Extending a lower bound as orbitals are added: 7 electrons in 8 orbitals of the methylthiyl radical with its C–H3, C–H4 and C–H5 bonds stretched to 1.75 Å

The methylthiyl radical (CH₃S, SMILES C[S]), with its C–H3, C–H4 and C–H5 bonds stretched from 1.09 to 1.75 Å. We keep 7 electrons in 8 localized ROHF/cc-pVDZ orbitals of the doublet, and freeze the other 18. Filled in the mean field: 1 = s(S), 2 = σ(C–H4), 3 = σ(C–H5). Half filled: 4 = p(S). Empty: 5 = σ*(C–H4), 6 = σ*(C–H5), 7 = outer sd(S), 8 = outer hybrid(S). Outer orbitals lie beyond the valence shells.

Let a_p and b_p remove an up and a down electron from orbital p, and E_pq = a_p†a_q + b_p†b_q. Then H = Σ h_pq E_pq + ½ Σ (pq|rs) (E_pq E_rs − δ_qr E_ps) is defined by these rounded integrals, with h_pq = h_qp and (pq|rs) = (qp|rs) = (rs|pq). Any others are set to zero. That can drop small repulsion integrals, apart from their mean field, which we add to h. With that and the rounding, this H is only a model of the active space. Energies are in millihartree.
h11 = −2545, h22 = −2255, h33 = −2210, h44 = −2112, h55 = −1922, h66 = −1915, h77 = −1353, h88 = −1314, h12 = 10, h13 = 12, h15 = 10, h16 = 10, h17 = 136, h18 = −124, h23 = −113, h24 = −76, h25 = −262, h26 = −33, h27 = 13, h28 = −17, h35 = −23, h36 = −252, h38 = −16, h45 = 26, h47 = −12, h56 = 12, h57 = −6, h58 = −6, h67 = 2, h68 = −12, h78 = −79
(11|11) = 555, (11|22) = 204, (11|33) = 195, (11|44) = 452, (11|55) = 203, (11|66) = 203, (11|77) = 469, (11|88) = 460, (22|22) = 504, (22|33) = 308, (22|44) = 235, (22|55) = 493, (22|66) = 320, (22|77) = 215, (22|88) = 213, (33|33) = 516, (33|44) = 212, (33|55) = 320, (33|66) = 499, (33|77) = 198, (33|88) = 206, (44|44) = 438, (44|55) = 233, (44|66) = 218, (44|77) = 415, (44|88) = 413, (55|55) = 522, (55|66) = 335, (55|77) = 213, (55|88) = 213, (66|66) = 520, (66|77) = 204, (66|88) = 213, (77|77) = 432, (77|88) = 407, (88|88) = 423
(14|14) = 91, (17|17) = 63, (18|18) = 56, (23|23) = 15, (24|24) = 20, (25|25) = 151, (26|26) = 17, (35|35) = 18, (36|36) = 157, (45|45) = 14, (47|47) = 60, (48|48) = 55, (56|56) = 18, (78|78) = 32
(11|15) = 11, (11|16) = 11, (11|17) = −85, (11|18) = 75, (11|24) = 46, (11|25) = 24, (11|36) = 30, (11|45) = −37, (11|47) = −11, (11|56) = −13, (11|78) = 25, (22|15) = −11, (22|23) = 17, (22|24) = −45, (22|25) = 20, (22|26) = −11, (22|27) = −13, (22|28) = 17, (22|35) = 31, (22|36) = 84, (22|45) = 27, (22|47) = 15, (22|57) = 15, (22|78) = 17, (33|16) = −11, (33|23) = 22, (33|25) = 83, (33|26) = 33, (33|35) = −16, (33|38) = 16, (33|78) = 17, (44|17) = −23, (44|18) = 78, (44|24) = 41, (44|25) = 22, (44|36) = 35, (44|45) = −29, (44|56) = −12, (44|78) = 50, (55|15) = −10, (55|23) = 12, (55|24) = −45, (55|26) = −12, (55|27) = −16, (55|28) = 17, (55|35) = 25, (55|36) = 96, (55|45) = 32, (55|47) = 12, (55|57) = 16, (55|78) = 17, (66|23) = 18, (66|25) = 95, (66|26) = 26, (66|35) = −16, (66|38) = 17, (66|78) = 18, (77|17) = −48, (77|18) = 61, (77|24) = 40, (77|25) = 20, (77|36) = 30, (77|45) = −29, (77|56) = −11, (77|78) = 33, (88|17) = −38, (88|18) = 61, (88|24) = 40, (88|25) = 27, (88|36) = 32, (88|45) = −31, (88|56) = −12, (88|78) = 36
(12|14) = 13, (14|15) = −13, (14|27) = 11, (14|47) = 55, (14|48) = 58, (17|18) = −10, (17|78) = 13, (18|24) = 12, (18|78) = 17, (23|25) = 23, (23|26) = 11, (23|36) = 21, (24|25) = 19, (24|45) = −13, (25|26) = 10, (25|36) = 44, (25|45) = −30, (25|56) = −16, (25|57) = −12, (26|56) = 12, (27|47) = 11, (35|56) = 14, (36|56) = −16, (47|48) = 37

We have numbered the empty orbitals roughly in order of falling occupation, from a preliminary diagonalization of the whole active space. We begin with orbitals 1 to 5, dropping every term of H that has another, and then bring back the others one at a time. H, E₀, the operators and the sums over orbitals always refer to the orbitals kept so far.

E₀ is the lowest energy of this finite-basis H for 7 electrons with total spin 1/2. ⟨H⟩ is linear in the moments γ_pq = ⟨E_pq⟩ and Γ(pq|rs) = ⟨E_pq E_rs⟩ − δ_qr γ_ps, the spin-free one- and two-electron reduced density matrices (RDMs). As H is real, we can take the state to be real, with γ_pq = γ_qp and Γ(pq|rs) = Γ(rs|pq) = Γ(qp|sr). Minimizing ⟨H⟩ over all values of the moments that meet a chosen set of necessary conditions is a semidefinite program, and gives a lower bound (the variational 2-RDM method, or bootstrap).

Our operators are the excitations E_pq, the triplet excitations M_pq = √6 b_p†a_q, the singlet pairs S_pq = b_q a_p + b_p a_q, the triplet pairs T_pq = √6 a_q a_p, the hole pairs S† and T†, and c_p = √2 a_p and c†. The square roots only clear fractions. Averaging a state over all directions of its spin leaves γ and Γ unchanged, so we always do so, for trial states too. Then γ and Γ determine the averages of our operators' products. Normal ordering gives
⟨E_pq†E_rs⟩ = δ_pr γ_qs + Γ(qp|rs)
⟨T_pq†T_rs⟩ = Γ(pr|qs) − Γ(ps|qr)
For holes, add 2δ_pq w_rs + 2δ_rs w_pq − δ_ps w_rq − δ_rq w_ps to each Γ(pq|rs), where w = δ − γ.

The N-representability conditions that we impose are:
- Sum rules, two for the number of electrons and one for the total spin: Σ γ_pp = 7, Σ_r Γ(pq|rr) = 6γ_pq and Σ Γ(pq|qp) = −12.
- Box bounds: 0 ≤ γ_pp ≤ 2, 0 ≤ Γ(pp|qq) ≤ 4, and any other γ is within ±1 and Γ within ±2.
- ⟨A†A⟩ ≥ 0 for each single operator A above.
- The square O†O has ⟨O†O⟩ ≥ 0 for every real combination O of the operators in a chosen basis, so that their moment matrix ⟨A†B⟩ is positive semidefinite. It has a block for each type of operator, and the constant 1 counts as type E. Complete blocks give the P (S, T), Q (S†, T†) and G (E, M) conditions.

This H is small enough to diagonalize, so we do that first. To make a trial state, we take the main kets of the exact lowest state, and optimize and round their amplitudes. This trial state, which we don't normalize, gives an upper bound. In its kets, pq creates the singlet pair a_p†b_q† + a_q†b_p†, pp creates a_p†b_p†, and a lone p creates a_p†.
ψ = 100|11 22 33 4⟩ − 21|11 33 55 4⟩ + 5|11 24 33 5⟩ − 5|11 33 55 2⟩ + 4|11 33 44 5⟩ − 2|11 22 55 4⟩ − 2|11 23 55 4⟩ + 2|11 25 33 4⟩ − |22 33 44 5⟩
Its energy is U ≈ −10107.163, and its correlation energy, counted from its first ket, is 35. The orbitals hold 2.00, 1.91, 2.00, 1.00 and 0.10 electrons, each rounded separately. By the gap we mean U minus the lower bound, and by a gain or loss a rise or fall of the lower bound. We also solve with complete blocks beforehand, and use that bound and E₀ to judge our progress and decide when to stop.

We start with the operators that act only within orbitals {1, 2, 4, 5} or {3}:
Complete blocks: c, c†
Block E: all but E13, E23, E31, E32, E34, E35, E43 and E53
Block M: all but M13, M23, M31, M32, M34, M35, M43 and M53
Block S: all but S13, S23, S34 and S35
Block S†: all but S13†, S23†, S34† and S35†
Block T: all but T13, T23, T34 and T35
Block T†: all but T13†, T23†, T34† and T35†
The bound is then −10742.

At each step we look for single operators or small groups that would rule out the current minimizer, and shortlist them, mainly by cheap estimates that use ψ. We try each candidate by solving again, and keep the one that raises the bound most per operator. Those that we show or work through are picked afterwards: the winner, and a sample that favours large gains and violations. Choices are made before rounding, and ties or very near ties are broken arbitrarily. Gains, losses and computed bounds follow from the rounded gaps, so a very small gain or loss shows as zero. Moments, matrix entries, weights and other diagnostics are each rounded from unrounded values, so they can disagree in the last digits, or show as zero when small. Numbers are computed in floating point unless they are called proved. Proved bounds are rounded outwards, and the windows between them come from the printed numbers, as do percentages. By the minimizer we mean the optimal moments, taken near their analytic centre if they aren't unique.

In tables, O combines the new operators, and perhaps some already in the basis, so that its square has a negative average at the minimizer.

Steps 1 to 6, showing only what we keep:
step | gap | add | O | ⟨O†O⟩ | in ψ | gain
1 | 635 | M23 | M23 − M25 | −13 | 0.6 | 339
2 | 295.6 | M35 | M33 + M35 | −13 | <0.1 | 247.7
3 | 47.9 | E32 | E32 + 0.8 E25 | −0.86 | 0.059 | 41.4
4 | 6.54 | M32 | M32 + 0.8 M45 | −0.47 | 0.10 | 2.96
5 | 3.58 | E35 | E35 − 0.6 E11 + 0.6 E22 + 0.4 E55 | −0.11 | 0.010 | 1.30
6 | 2.282 | M53 | M25 − 0.2 M52 + 0.08 M44 + 0.06 M54 + 0.05 M53 | −0.011 | 0.015 | 0.632

With 6 operators added, the gap is 1.650. We stop here, and accept this gap against the 0.787 that complete blocks would leave. We try removing each operator in turn, and drop 32 that add little. We keep these, with a gap of 1.730:
Block E: 1, E15, E22, E24, E25, E32, E33, E35, E45, E52, E54, E55
Block M: all but M12, M13, M14, M15, M31, M34, M41, M43 and M51
Block S: S22, S24, S25, S33, S44, S45, S55
Block S†: all but S13†, S23†, S34† and S35†
Block T†: T12†, T14†, T15†, T25†
Block c†: c1†, c2†, c3†

The sum-of-squares certificate for the conditions that we chose, rounded to rational numbers and verified in exact arithmetic, proves E₀ ≥ −10108.893.

With the trial state, we have proved −10108.893 ≤ E₀ ≤ −10107.162, a window of 1.731, or 4.9% of ψ's correlation energy. Our earlier diagonalization gave E₀ ≈ −10107.406, so the lower bound is off by 1.487 and the upper by 0.244.

Now bring back orbital 6, σ*(C–H5). That can lower E₀, so the last lower bound need not hold.

As before, we first diagonalize H, solve with complete blocks, and make a trial state:
ψ = 100|11 22 33 4⟩ − 22|11 22 66 4⟩ − 21|11 33 55 4⟩ + 5|11 24 33 5⟩ − 5|11 33 55 2⟩ + 5|11 55 66 4⟩ − 3|11 25 36 4⟩ + 3|11 33 44 5⟩ − 2|11 23 55 4⟩ − 2|11 23 66 4⟩ + 2|11 25 33 4⟩ − 2|11 33 56 4⟩ + |11 22 45 3⟩ − |11 22 55 4⟩ − |11 24 66 5⟩ − |11 26 33 4⟩ + |11 26 55 4⟩ + |11 35 66 4⟩ + |11 55 66 2⟩
Its energy is U ≈ −10145.144, and its correlation energy, counted from its first ket, is 73. The orbitals hold 2.00, 1.90, 1.90, 1.00, 0.10 and 0.10 electrons.

With the basis that we have, the bound is −13259.

The dual solution is a certificate: it writes ⟨H⟩ as the bound plus nonnegative terms, such as weighted squares. A term's slack is its value in ψ, so the slacks add up to the gap and show where the bound, or ψ, falls short. In a tight certificate, an operator's square can therefore have a large weight only if the operator nearly annihilates ψ. A certificate's split into squares isn't unique, so squares that we quote in different places can come from different splits.

No operator in the basis acts on the new orbital yet. So for as long as box bounds account for over 30% of the gap, we try whole classes of operators that do, and keep the class that gains most per operator if it closes at least a fifth of the gap. The gap is 3114.
Slack in each block or other part of the certificate, leaving out any that rounds to zero: box bounds 2996, single operators 15, E 33, M 50, S 2, S† 17, c† 1.
The off-diagonal moments that lower the minimizer's energy most, relative to ψ, are Γ(36|55) = −2 (0.00 in ψ; coefficient 192 in ⟨H⟩, counting every term with this moment), γ36 = 0.67 (0.00 in ψ; coefficient −504 in ⟨H⟩), Γ(22|36) = −2 (0.00 in ψ; coefficient 168 in ⟨H⟩) and Γ(36|36) = −2 (−0.42 in ψ; coefficient 157 in ⟨H⟩).
add | gain
E16, E26, E36, E46, E56 | 1722
E16, E26, E36, E46, E56, E61, E62, E63, E64, E65, E66 | 2988
E61, E62, E63, E64, E65 | 1582
M16, M26, M36, M46, M56 | 1587
M16, M26, M36, M46, M56, M61, M62, M63, M64, M65, M66 | 2579
M61, M62, M63, M64, M65 | 1498
S16, S26, S36, S46, S56, S66 | 1464
S16†, S26†, S36†, S46†, S56†, S66† | 1457
T16, T26, T36, T46, T56 | 1
T16†, T26†, T36†, T46†, T56† | 43
We keep E16, E26, E36, E46 and E56.

The gap is 1392.
Slack by part: box bounds 1142, single operators 22, E 135, M 65, S 12, S† 15, c† 1.
Terms with most slack, taking at most one from each block: 157(2 + Γ(36|36)) has 248; 60(2 − Γ(36|66)) has 120.
Off the diagonal, the energy is lowered most by Γ(25|66) = −1.69 (0.00 in ψ; coefficient 190 in ⟨H⟩), Γ(36|36) = −2 (−0.42 in ψ; coefficient 157 in ⟨H⟩), Γ(36|55) = −0.86 (0.00 in ψ; coefficient 192 in ⟨H⟩) and Γ(36|44) = −2 (0.00 in ψ; coefficient 70 in ⟨H⟩).
add | gain
E61, E62, E63, E64, E65 | 669
E61, E62, E63, E64, E65, E66 | 1266
M16, M26, M36, M46, M56 | 538
M16, M26, M36, M46, M56, M61, M62, M63, M64, M65, M66 | 1160
M61, M62, M63, M64, M65 | 444
S16, S26, S36, S46, S56, S66 | 883
S16†, S26†, S36†, S46†, S56†, S66† | 974
T16, T26, T36, T46, T56 | 48
T16†, T26†, T36†, T46†, T56† | 154
We keep E61, E62, E63, E64, E65 and E66.

The gap is 125.9.
add | gain
M16, M26, M36, M46, M56 | 63.8
M16, M26, M36, M46, M56, M61, M62, M63, M64, M65, M66 | 87.1
M61, M62, M63, M64, M65 | 51.7
S16, S26, S36, S46, S56, S66 | 29.0
S16†, S26†, S36†, S46†, S56†, S66† | 70.5
T16, T26, T36, T46, T56 | 2.2
T16†, T26†, T36†, T46†, T56† | 4.1
We keep M16, M26, M36, M46 and M56.

The gap is 62.1.
Slack by part: box bounds 20, single operators 1, E 24, M 12, S 1, S† 4.
add | gain
M61, M62, M63, M64, M65 | 21.6
M61, M62, M63, M64, M65, M66 | 23.3
S16, S26, S36, S46, S56, S66 | 21.7
S16†, S26†, S36†, S46†, S56†, S66† | 23.3
T16, T26, T36, T46, T56 | 0.6
T16†, T26†, T36†, T46†, T56† | 3.3
We keep M61, M62, M63, M64 and M65.

We try the classes once more, but the one that gains most per operator would close less than a fifth of the gap, so we leave it out.

Step 1. The gap is 40.5. We try 30 candidates, and show 7.
Slack by part: box bounds 20.0, single operators 0.1, E 8.2, M 9.0, S 1.5, S† 1.5, c† 0.2.
Terms with most slack: 10(2 + Γ(36|44)) has 20.
add | O | ⟨O†O⟩ | in ψ | gain
E11 | E36 − 0.8 E11 + 0.6 E33 | −2.7 | 0.38 | 20.0
E13 | E13 + E16 | −2.0 | 0 | 19.9
E44 | E36 + 0.8 E44 | −2.4 | 0.74 | 20.0
M12 | M12 − 0.3 M42 | −0.20 | 0.26 | 0.1
M13 | M13 + M16 | −6.0 | 0 | 19.9
T34, T46 | T46 − 0.7 T34 | −2.6 | 1.5 | 14.0
T34†, T46† | T34† − 0.7 T46† | −2.5 | 1.5 | 12.9
We keep E11, which counts the electrons in s(S). The new certificate has E11 in the square of E66 + 0.94 E33 + 0.4 E11 − 3.82 + …, with weight 23.

Steps 2 to 6, showing only what we keep:
step | gap | add | O | ⟨O†O⟩ | in ψ | gain
2 | 20.45 | S66 | S66 + 0.9 S55 + 0.3 S22 + 0.3 S33 | −0.47 | 0.085 | 3.36
3 | 17.09 | M66 | M66 − 0.5 M65 − 0.4 M56 | −0.24 | 0.10 | 2.09
4 | 15.00 | E53 | E35 + 0.8 E22 − 0.8 E66 − 0.76 E33 + 0.7 E55 + 0.2 E53 | −0.029 | 0.082 | 1.59
5 | 13.41 | E23 | E22 − E33 − 0.9 E23 + 0.9 E55 − 0.8 E66 | −0.069 | 0.063 | 3.19
6 | 10.22 | S36 | S36 + 0.8 S55 + 0.2 S22 | −0.069 | 0.020 | 0.91

With 27 operators added, the gap is 9.31. We stop here, and accept this gap against the 5.48 that complete blocks would leave. We try removing each operator in turn, and drop 9 that add little. We keep these, with a gap of 9.79:
Block E: all but E12, E13, E14, E21, E31, E34, E41, E42, E43, E44, E51, E61 and E64
Block M: all but M11, M12, M13, M14, M15, M21, M31, M34, M41, M43, M51, M61 and M64
Block S: S22, S24, S25, S33, S36, S44, S45, S55, S66
Block S†: S11†, S12†, S14†, S15†, S22†, S24†, S25†, S33†, S44†, S45†, S55†
Block T†: T14†
Block c†: c1†, c2†, c3†

The sum-of-squares certificate for the conditions that we chose, rounded to rational numbers and verified in exact arithmetic, proves E₀ ≥ −10154.94.

With the trial state, we have proved −10154.94 ≤ E₀ ≤ −10145.14, a window of 9.80, or 13% of ψ's correlation energy. Our earlier diagonalization gave E₀ ≈ −10146.02, so the lower bound is off by 8.92 and the upper by 0.88.

Now bring back orbital 7, outer sd(S).

As before, we first diagonalize H, solve with complete blocks, and make a trial state:
ψ = 200|11 22 33 4⟩ − 43|11 22 66 4⟩ − 41|11 33 55 4⟩ + 10|11 24 33 5⟩ − 10|11 33 55 2⟩ + 9|11 55 66 4⟩ − 9|14 22 33 7⟩ + 7|11 33 44 5⟩ − 6|22 33 77 4⟩ − 5|11 25 36 4⟩ − 5|17 22 33 4⟩ + 4|11 25 33 4⟩ + 3|11 22 45 3⟩ − 3|11 23 55 4⟩ − 3|11 23 66 4⟩ − 3|11 26 33 4⟩ − 3|11 33 56 4⟩ − 2|11 22 55 4⟩ − 2|11 24 66 5⟩ + 2|11 26 55 4⟩ + 2|11 35 66 4⟩ + 2|11 55 66 2⟩ − 2|22 33 44 5⟩ − 2|22 47 66 1⟩ + |14 33 55 7⟩ + |22 66 77 4⟩ + |27 33 44 1⟩
Its energy is U ≈ −10150.845, and its correlation energy, counted from its first ket, is 79. The orbitals hold 2.00, 1.91, 1.91, 1.00, 0.09, 0.09 and 0.00 electrons.

With the basis that we have, the bound is −12311.

The gap is 2160.
Slack by part: box bounds 2140, single operators 3, E 6, M 6, S 2, S† 2, c† 1.
Terms with most slack: 125(2 − Γ(11|17)) has 250; 110(2 + Γ(14|74)) has 220.
Off the diagonal, the energy is lowered most by Γ(11|17) = 2 (−0.01 in ψ; coefficient −170 in ⟨H⟩), Γ(14|74) = −2 (0.00 in ψ; coefficient 110 in ⟨H⟩) and Γ(14|47) = −2 (−0.06 in ψ; coefficient 110 in ⟨H⟩).
add | gain
E17, E27, E37, E47, E57, E67 | 1208
E17, E27, E37, E47, E57, E67, E71, E72, E73, E74, E75, E76, E77 | 1612
E71, E72, E73, E74, E75, E76 | 1022
M17, M27, M37, M47, M57, M67 | 475
M17, M27, M37, M47, M57, M67, M71, M72, M73, M74, M75, M76, M77 | 1159
M71, M72, M73, M74, M75, M76 | 400
S17, S27, S37, S47, S57, S67, S77 | 804
S17†, S27†, S37†, S47†, S57†, S67†, S77† | 1363
T17, T27, T37, T47, T57, T67 | 43
T17†, T27†, T37†, T47†, T57†, T67† | 255
We keep E17, E27, E37, E47, E57 and E67.

The gap is 952.
Off the diagonal, the energy is lowered most by Γ(14|74) = −2 (0.00 in ψ; coefficient 110 in ⟨H⟩), Γ(14|47) = −2 (−0.06 in ψ; coefficient 110 in ⟨H⟩), Γ(17|77) = 1.98 (0.00 in ψ; coefficient −96 in ⟨H⟩) and Γ(36|44) = −2 (0.00 in ψ; coefficient 70 in ⟨H⟩).
add | gain
E71, E72, E73, E74, E75, E76 | 280
E71, E72, E73, E74, E75, E76, E77 | 404
M17, M27, M37, M47, M57, M67 | 347
M17, M27, M37, M47, M57, M67, M71, M72, M73, M74, M75, M76, M77 | 633
M71, M72, M73, M74, M75, M76 | 122
S17, S27, S37, S47, S57, S67, S77 | 506
S17†, S27†, S37†, S47†, S57†, S67†, S77† | 777
T17, T27, T37, T47, T57, T67 | 25
T17†, T27†, T37†, T47†, T57†, T67† | 4
We keep S17†, S27†, S37†, S47†, S57†, S67† and S77†.

The gap is 175.2.
Terms with most slack: 22(2 − Γ(12|74)) has 44; 15(2 + Γ(14|27)) has 30.
Off the diagonal, the energy is lowered most by Γ(14|47) = −0.72 (−0.06 in ψ; coefficient 110 in ⟨H⟩), γ17 = −0.24 (−0.01 in ψ; coefficient 272 in ⟨H⟩), Γ(14|27) = −2 (−0.01 in ψ; coefficient 22 in ⟨H⟩) and Γ(14|72) = −1.95 (0.00 in ψ; coefficient 22 in ⟨H⟩).
add | gain
E71, E72, E73, E74, E75, E76 | 60.9
E71, E72, E73, E74, E75, E76, E77 | 87.0
M17, M27, M37, M47, M57, M67 | 76.7
M17, M27, M37, M47, M57, M67, M71, M72, M73, M74, M75, M76, M77 | 100.3
M71, M72, M73, M74, M75, M76 | 15.3
S17, S27, S37, S47, S57, S67, S77 | 55.8
T17, T27, T37, T47, T57, T67 | 9.9
T17†, T27†, T37†, T47†, T57†, T67† | 21.7
We keep M17, M27, M37, M47, M57 and M67.

The gap is 98.5.
Slack by part: box bounds 44, single operators 3, E 8, M 12, S 2, S† 30.
Terms with most slack: 22(2 + Γ(14|72)) has 44; the square of S44† + 0.91 S11† + 0.43 S77† + 0.36 S24† + … with weight 36 has 24; the square of M17 − 0.17 M44 − 0.07 M42 − 0.06 M25 + … with weight 146 has 9.
Off the diagonal, the energy is lowered most by Γ(14|72) = −2 (0.00 in ψ; coefficient 22 in ⟨H⟩), Γ(47|47) = −0.60 (0.00 in ψ; coefficient 60 in ⟨H⟩) and γ17 = −0.14 (−0.01 in ψ; coefficient 272 in ⟨H⟩).
add | gain
E71, E72, E73, E74, E75, E76 | 22.3
E71, E72, E73, E74, E75, E76, E77 | 25.0
M71, M72, M73, M74, M75, M76 | 20.8
M71, M72, M73, M74, M75, M76, M77 | 23.6
S17, S27, S37, S47, S57, S67, S77 | 25.0
T17, T27, T37, T47, T57, T67 | 0.1
T17†, T27†, T37†, T47†, T57†, T67† | 2.0
We keep E71, E72, E73, E74, E75 and E76.

We try the classes once more, but the one that gains most per operator would close less than a fifth of the gap, so we leave it out.

Step 1. The gap is 76.2. We try 30 candidates, and show 12.
(a) The minimizer has Γ(12|74) = 2 (0.00 in ψ; coefficient 0 in ⟨H⟩) and Γ(14|72) = −2.00 (0.00 in ψ; coefficient 22 in ⟨H⟩). For A = T17† and B = T24†,
⟨A†A⟩ = 6 − 3γ11 − 3γ77 + Γ(11|77) − Γ(17|71) = 0
⟨A†B⟩ = Γ(12|74) − Γ(14|72) = 4.00, ⟨B†B⟩ = 6 − 3γ22 − 3γ44 + Γ(22|44) − Γ(24|42) = 0.08
So O = A − B has ⟨O†O⟩ = −7.9, against 0.14 in ψ.
Adding T17† and T24† would constrain Γ(12|74), whose box-bound term has slack 44. They gain 43.8, and separately they gain 0.0 and 0.0.
(b) The minimizer has Γ(12|74) = 2 (0.00 in ψ; coefficient 0 in ⟨H⟩), γ22 = 1.88, γ77 = 0.02, Γ(12|21) = −1.86 and Γ(47|74) = 0.02. For O = E12 − E47,
⟨O†O⟩ = [γ22 + Γ(12|21)] + [γ77 + Γ(47|74)] − 2Γ(12|74) = 0.02 + 0.04 − 4.00 = −3.94, against 0.01 in ψ.
Adding E12 would constrain Γ(12|74), whose box-bound term has slack 44. It gains 44.2.
(c) The minimizer has Γ(14|72) = −2.00 (0.00 in ψ; coefficient 22 in ⟨H⟩), γ44 = 0.99, Γ(14|41) = −0.98 and Γ(27|72) = 0.00. For O = E14 + E27,
⟨O†O⟩ = [γ44 + Γ(14|41)] + [γ77 + Γ(27|72)] + 2Γ(14|72) = 0.01 + 0.02 − 4.00 = −3.97, against 0.01 in ψ.
Adding E14 gains 52.9.
Gains from other candidates: E42 → 3.3; E44 → 2.7; M11 → 0.8; M12 → 43.4; M14 → 43.6; M15 → 0.2; T12, T14 and T47 → 2.9; T17 and T24 → 43.5; T12† and T47† → 1.3.
We keep E14, which moves an electron from p(S) to s(S). Since E14 puts an electron into the nearly full s(S), it nearly annihilates ψ, and its square averages to only 0.0051 there. The new certificate has E14 in the square of E14 + 0.75 E47 + 0.2 E74 + 0.07 E27 + …, with weight 159, and its cross terms with E14 supply all of the coefficient 22 of Γ(14|72) in ⟨H⟩.

If a square averages to −v at the minimizer, forcing it up to zero should raise the bound by about kv²/2, where k is its stiffness. A new operator often gains more than that, since it allows other squares too. One extra solve gives the stiffness of every square: 1/k = gᵀ(∇²Φ)⁻¹g, where g is the gradient of that average with respect to the independent moments, and Φ = −μ Σ log det is the interior-point solver's barrier, summed over the blocks and scalar inequalities, at the central path's point with μ = gap/200. These estimates can be a poor guide, so we leave them out at steps where box bounds account for much of the gap, and out of a step's table, or its set of worked examples, if that has an estimate far above the gap.

Step 2. The gap is 23.30. We try 30 candidates, and show 9.
Slack by part: single operators 2.0, E 11.0, M 4.7, S 1.5, S† 3.9, T† 0.2.
Terms with most slack: the square of E14 + 0.76 E47 + 0.2 E74 + 0.36 + … with weight 152 has 5; the square of S11† − 0.69 S17† + 0.37 S44† + 0.18 S24† + … with weight 72 has 2.0; the square of M17 + 0.29 M66 − 0.25 M25 − 0.17 M22 + … with weight 53 has 2.0.
Off the diagonal, the energy is lowered most by Γ(11|45) = 0.15 (0.02 in ψ; coefficient −74 in ⟨H⟩), γ17 = −0.038 (−0.005 in ψ; coefficient 272 in ⟨H⟩), Γ(14|47) = −0.14 (−0.06 in ψ; coefficient 110 in ⟨H⟩) and Γ(17|17) = −0.15 (−0.06 in ψ; coefficient 63 in ⟨H⟩).
add | lowest eigenvector of the enlarged matrix | eigenvalue −v | eigenvector's square in ψ | k | kv²/2 | gain
E41 | 0.8 E47 + 0.5 E27 + 0.2 E41 − 0.2 E15 + … | −0.037 | 0.026 | 710 | 0.49 | 2.96
E77 | 0.7 E77 − 0.7 E37 − 0.08 E73 + 0.08 E47 + … | −0.24 | 0.017 | 5.0 | 0.14 | 0.94
M14 | 0.7 M14 − 0.4 M22 − 0.4 M55 − 0.2 M57 + … | −0.094 | 0.014 | 0.49 | <0.01 | 0.29
M71 | M17 − 0.1 M37 − 0.09 M27 − 0.07 M71 + … | −0.029 | 0.018 | 3400 | 1.4 | 2.61
M77 | 0.7 M37 + 0.7 M77 − 0.08 M47 + 0.05 M27 + … | −0.66 | 0.009 | 0.70 | 0.15 | 0.17
S37, S77 | 0.7 S77 − 0.7 S37 + 0.2 S44 + … | −0.48 | 0.005 | 1.7 | 0.20 | 1.12
S57 | 0.6 S57 + 0.5 S55 − 0.5 S25 − 0.3 S36 + … | −0.014 | 0.0049 | 330 | 0.03 | 0.15
S77 | 0.8 S77 + 0.6 S44 − 0.07 S36 − 0.03 S45 + … | −0.14 | 0.004 | 83 | 0.81 | 0.89
T47† | T14† + 0.07 T47† | −0.016 | 0.0094 | 3000 | 0.38 | 0.85
We keep E41, which moves an electron from s(S) to p(S). To see why E47 and E41 go together, note that E47|14 22 33 7⟩ = E41|11 22 33 4⟩ and E47|17 22 33 4⟩ = E41|11 22 33 4⟩. In ψ, |14 22 33 7⟩, |17 22 33 4⟩ and |11 22 33 4⟩ have amplitudes −9, −5 and 200, so they cancel in E47 + 0.07 E41. Its square averages to 0.00078 in ψ, against 0.0056 for E47 alone. The new certificate has E41 in the square of E47 + 0.71 E14 + 0.2 E27 + 0.12 E41 + …, with weight 149, and its cross terms with E41 supply 37 of the coefficient 110 of Γ(14|47) in ⟨H⟩.

Step 3. The gap is 20.34. We try 29 candidates, and show 7.
add | eigenvector | −v | in ψ | k | kv²/2 | gain
E42 | 0.6 E17 + 0.5 E45 − 0.5 E35 − 0.2 E42 + … | −0.064 | 0.060 | 140 | 0.29 | 1.23
M71 | M17 − 0.1 M37 + 0.08 M24 − 0.07 M71 + … | −0.031 | 0.016 | 2400 | 1.2 | 2.07
S37, S77 | 0.7 S77 − 0.6 S37 + 0.3 S44 + … | −0.34 | 0.005 | 1.4 | 0.08 | 1.21
S67 | 0.7 S67 + 0.6 S44 + 0.2 S25 − 0.2 S45 + … | −0.040 | 0.0017 | 20 | 0.02 | 0.05
S77 | 0.7 S77 + 0.7 S44 − 0.09 S45 − 0.05 S36 + … | −0.13 | 0.003 | 96 | 0.81 | 1.06
S66† | 0.8 S33† + 0.5 S22† + 0.2 S66† + 0.2 S15† + … | −0.12 | 0.016 | 29 | 0.21 | 0.96
T12, T27, T47 | 0.8 T47 + 0.6 T27 + 0.04 T12 | −0.025 | 0.015 | 1100 | 0.34 | 0.79
We keep M71, which moves an electron from s(S) to outer sd(S) and flips its spin. Note that M17|22 33 77 4⟩ = −M71|11 22 33 4⟩. These kets have amplitudes −6 and 200 in ψ, so they cancel in M17 − 0.03 M71. Its square averages to 0.0062 in ψ, against 0.011 for M17 alone. The new certificate has M71 in the square of M17 − 0.06 M44 − 0.05 M71 − 0.04 M37 + …, with weight 123, and its cross terms with M71 supply 38 of the coefficient 63 of Γ(17|17) in ⟨H⟩.

Steps 4 to 6, showing only what we keep:
step | gap | add | O | ⟨O†O⟩ | in ψ | gain
4 | 18.27 | S77 | S77 + 0.9 S44 | −0.28 | 0.007 | 1.79
5 | 16.48 | E42 | E17 − 0.8 E35 + 0.6 E45 − 0.4 E42 | −0.11 | 0.14 | 1.31
6 | 15.17 | S66† | S33† + 0.8 S22† + 0.3 S66† + 0.2 S55† | −0.18 | 0.036 | 0.97

With 31 operators added, the gap is 14.20. We stop here, and accept this gap against the 8.56 that complete blocks would leave. We try removing each operator in turn, and drop 13 that add little. We keep these, with a gap of 14.99:
Block E: all but E12, E13, E21, E31, E34, E43, E44, E51, E61, E64, E73, E75, E76 and E77
Block M: all but M11, M12, M13, M14, M15, M21, M31, M34, M41, M43, M45, M46, M51, M53, M61, M64, M72, M73, M74, M75, M76 and M77
Block S: S22, S24, S25, S33, S36, S44, S45, S55, S66, S77
Block S†: all but S13†, S16†, S23†, S25†, S26†, S34†, S35†, S36†, S46†, S56†, S57† and S67†

The sum-of-squares certificate for the conditions that we chose, rounded to rational numbers and verified in exact arithmetic, proves E₀ ≥ −10165.84.

With the trial state, we have proved −10165.84 ≤ E₀ ≤ −10150.84, a window of 15.00, or 19% of ψ's correlation energy. Our earlier diagonalization gave E₀ ≈ −10151.98, so the lower bound is off by 13.86 and the upper by 1.14.

Now bring back orbital 8, outer hybrid(S).

As before, we first diagonalize H, solve with complete blocks, and make a trial state:
ψ = 100|11 22 33 4⟩ − 22|11 22 66 4⟩ − 20|11 33 55 4⟩ + 5|11 24 33 5⟩ − 5|11 33 55 2⟩ + 5|11 55 66 4⟩ − 4|14 22 33 7⟩ − 4|14 22 33 8⟩ − 3|11 25 36 4⟩ + 3|11 33 44 5⟩ − 3|22 33 77 4⟩ − 2|11 23 55 4⟩ − 2|11 23 66 4⟩ + 2|11 25 33 4⟩ − 2|11 33 56 4⟩ − 2|17 22 33 4⟩ − 2|18 22 33 4⟩ − 2|22 33 88 4⟩ + |11 22 45 3⟩ − |11 24 66 5⟩ − |11 26 33 4⟩ + |11 26 55 4⟩ + |11 35 66 4⟩ + |11 55 66 2⟩ + |14 22 66 7⟩ + |14 22 66 8⟩ + |14 33 55 7⟩ + |18 33 44 2⟩ + |27 33 44 1⟩ − |33 48 55 1⟩
Its energy is U ≈ −10154.852, and its correlation energy, counted from its first ket, is 83. The orbitals hold 1.99, 1.91, 1.90, 1.00, 0.09, 0.10, 0.00 and 0.00 electrons, each rounded separately.

With the basis that we have, the bound is −13466.

The gap is 3311.
Off the diagonal, the energy is lowered most by Γ(18|44) = −2 (0.00 in ψ; coefficient 156 in ⟨H⟩), Γ(11|18) = −2 (0.00 in ψ; coefficient 150 in ⟨H⟩), Γ(18|77) = −2 (0.00 in ψ; coefficient 122 in ⟨H⟩) and Γ(18|88) = −2 (0.00 in ψ; coefficient 122 in ⟨H⟩).
add | gain
E18, E28, E38, E48, E58, E68, E78 | 2747
E18, E28, E38, E48, E58, E68, E78, E81, E82, E83, E84, E85, E86, E87, E88 | 3141
E81, E82, E83, E84, E85, E86, E87 | 2427
M18, M28, M38, M48, M58, M68, M78 | 1295
M18, M28, M38, M48, M58, M68, M78, M81, M82, M83, M84, M85, M86, M87, M88 | 2275
M81, M82, M83, M84, M85, M86, M87 | 1038
S18, S28, S38, S48, S58, S68, S78, S88 | 1101
S18†, S28†, S38†, S48†, S58†, S68†, S78†, S88† | 2129
T18, T28, T38, T48, T58, T68, T78 | 58
T18†, T28†, T38†, T48†, T58†, T68†, T78† | 13
We keep E18, E28, E38, E48, E58, E68 and E78.

The gap is 564.
Slack by part: box bounds 500, single operators 5, E 50, M 3, S 1, S† 5.
Terms with most slack: 55(2 + Γ(48|48)) has 110; 56(2 + Γ(18|18)) has 110.
Off the diagonal, the energy is lowered most by Γ(18|44) = −2 (0.00 in ψ; coefficient 156 in ⟨H⟩), Γ(44|78) = −2 (0.00 in ψ; coefficient 100 in ⟨H⟩) and Γ(36|44) = −2 (0.00 in ψ; coefficient 70 in ⟨H⟩).
add | gain
E81, E82, E83, E84, E85, E86, E87 | 377
E81, E82, E83, E84, E85, E86, E87, E88 | 394
M18, M28, M38, M48, M58, M68, M78 | 160
M18, M28, M38, M48, M58, M68, M78, M81, M82, M83, M84, M85, M86, M87, M88 | 518
M81, M82, M83, M84, M85, M86, M87 | 64
S18, S28, S38, S48, S58, S68, S78, S88 | 269
S18†, S28†, S38†, S48†, S58†, S68†, S78†, S88† | 444
T18, T28, T38, T48, T58, T68, T78 | 14
T18†, T28†, T38†, T48†, T58†, T68†, T78† | 4
We keep S18†, S28†, S38†, S48†, S58†, S68†, S78† and S88†.

Step 1. The gap is 119.8. We try 29 candidates, and show 6.
Terms with most slack: the square of S11† + 0.91 S44† + 0.66 S77† + 0.63 S88† + … with weight 20 has 69.
Off the diagonal, the energy is lowered most by Γ(44|78) = −0.96 (0.00 in ψ; coefficient 100 in ⟨H⟩), Γ(78|78) = −1.39 (0.00 in ψ; coefficient 32 in ⟨H⟩) and Γ(36|44) = −0.51 (0.00 in ψ; coefficient 70 in ⟨H⟩).
add | eigenvector | −v | in ψ | k | kv²/2 | gain
E34 | 0.7 E34 − 0.5 E58 − 0.2 E24 + 0.2 E26 + … | −0.43 | 0.074 | 3.1 | 0.3 | 1.0
E84 | 0.6 E48 + 0.5 E46 + 0.4 E84 + 0.3 E47 + … | −0.20 | 0.17 | 32 | 0.6 | 8.1
E87 | 0.7 E87 + 0.7 E78 + 0.1 E38 + 0.05 E18 + … | −1.4 | 0.01 | 22 | 22 | 19.7
M68 | 0.7 M68 − 0.6 M66 − 0.2 M65 − 0.2 M55 + … | −1.2 | 0.05 | 4.6 | 3.3 | 4.5
S88 | 0.7 S88 + 0.7 S77 + 0.2 S44 − 0.03 S24 + … | −2.8 | 0.01 | 7.6 | 30 | 35.7
T47, T48 | 0.7 T47 + 0.7 T48 | −1.0 | <0.01 | 36 | 18 | 13.6
We keep S88, which takes a singlet pair from outer hybrid(S). Since S88 takes an electron from the nearly empty outer hybrid(S), it nearly annihilates ψ, and its square averages to only 0.0014 there. The new certificate has S88 in the square of S88 + 0.57 S44 + 0.35 S77 + 0.04 S45 + …, with weight 20, and its cross terms with S88 supply 27 of the coefficient 32 of Γ(78|78) in ⟨H⟩.

Steps 2 to 13, showing only what we keep:
step | gap | add | O | ⟨O†O⟩ | in ψ | gain
2 | 84.1 | S78 | S77 − S78 | −3.8 | <0.01 | 31.0
3 | 53.1 | M68 | M66 − M68 | −2.2 | 0.02 | 7.6
4 | 45.5 | E88 | E46 − E88 | −1.3 | 0.05 | 7.2
5 | 38.3 | E87 | E38 + E87 | −0.39 | 0.004 | 6.9
6 | 31.4 | E81 | E18 − 0.5 E58 + 0.1 E42 + 0.1 E81 | −0.024 | 0.021 | 2.5
7 | 28.91 | E84 | E14 + 0.8 E46 + 0.2 E84 + 0.1 E74 | −0.034 | 0.054 | 1.58
8 | 27.33 | T47, T48 | T47 + T48 | −0.12 | 0.010 | 2.08
9 | 25.25 | S11 | S88 + 0.07 S11 | −0.012 | 0.011 | 0.70
10 | 24.55 | T14 | T48 + 0.05 T14 | −0.0060 | 0.0043 | 0.61
11 | 23.94 | E44 | E38 + 0.9 E44 − 0.4 E11 | −0.35 | 0.015 | 1.11
12 | 22.83 | M88 | M88 + 0.6 M22 + 0.4 M33 | −0.036 | 0.021 | 0.56
13 | 22.27 | M18 | M18 − 0.9 M55 | −0.26 | 0.028 | 0.51

With 29 operators added, the gap is 21.76. We stop here to keep the program small. We try removing each operator in turn, and drop 9 that add little. We keep these, with a gap of 22.95:
Block E: all but E12, E13, E21, E31, E34, E43, E51, E61, E64, E73, E75, E76, E77, E82, E83, E85 and E86
Block M: M16, M17, M18, M22, M23, M25, M26, M27, M32, M33, M35, M36, M37, M42, M44, M47, M52, M54, M55, M56, M57, M63, M65, M66, M68, M71, M88
Block S: S11, S22, S24, S25, S33, S36, S44, S45, S55, S66, S77, S78, S88
Block S†: S11†, S12†, S14†, S15†, S17†, S22†, S24†, S27†, S33†, S37†, S44†, S45†, S47†, S48†, S55†, S66†, S77†, S88†
Block T: T14, T47, T48

The sum-of-squares certificate for the conditions that we chose, rounded to rational numbers and verified in exact arithmetic, proves E₀ ≥ −10177.80. These are some of its main squares:
weight | operator | slack
274 | E66 + E33 + 0.54 E55 − 3.06 + … | 1.0
199 | E36 + 0.33 E55 + 0.28 E22 − 0.61 + … | 0.8
162 | E25 − 0.33 E55 − 0.3 E22 + 0.59 + … | 0.8
32 | M25 − 0.21 M52 − 0.2 M66 + 0.18 M88 + … | 0.6
21 | M36 + 0.25 M26 − 0.22 M55 − 0.22 M63 + … | 0.5
The sum E33 + E66 counts the electrons in σ(C–H5) and σ*(C–H5) together, and that number fluctuates much less than its parts: its variance is 0.0029 in ψ, against 0.18 for E66 alone.

With the trial state, we have proved −10177.80 ≤ E₀ ≤ −10154.85, a window of 22.95, or 28% of ψ's correlation energy. Our earlier diagonalization gave E₀ ≈ −10157.13, so the lower bound is off by 20.67 and the upper by 2.28.

Here is a summary, with the gaps that complete blocks would leave, alone and with the T1 and T2 conditions (⟨O†O + OO†⟩ ≥ 0 for every cubic O):
orbitals | operators kept | gap | with P, Q and G | with T1 and T2 too
5 | 53 | 1.730 | 0.787 | 0.245
6 | 71 | 9.79 | 5.48 | 1.185
7 | 89 | 14.99 | 8.56 | 1.648
8 | 109 | 22.95 | 11.65 | 2.987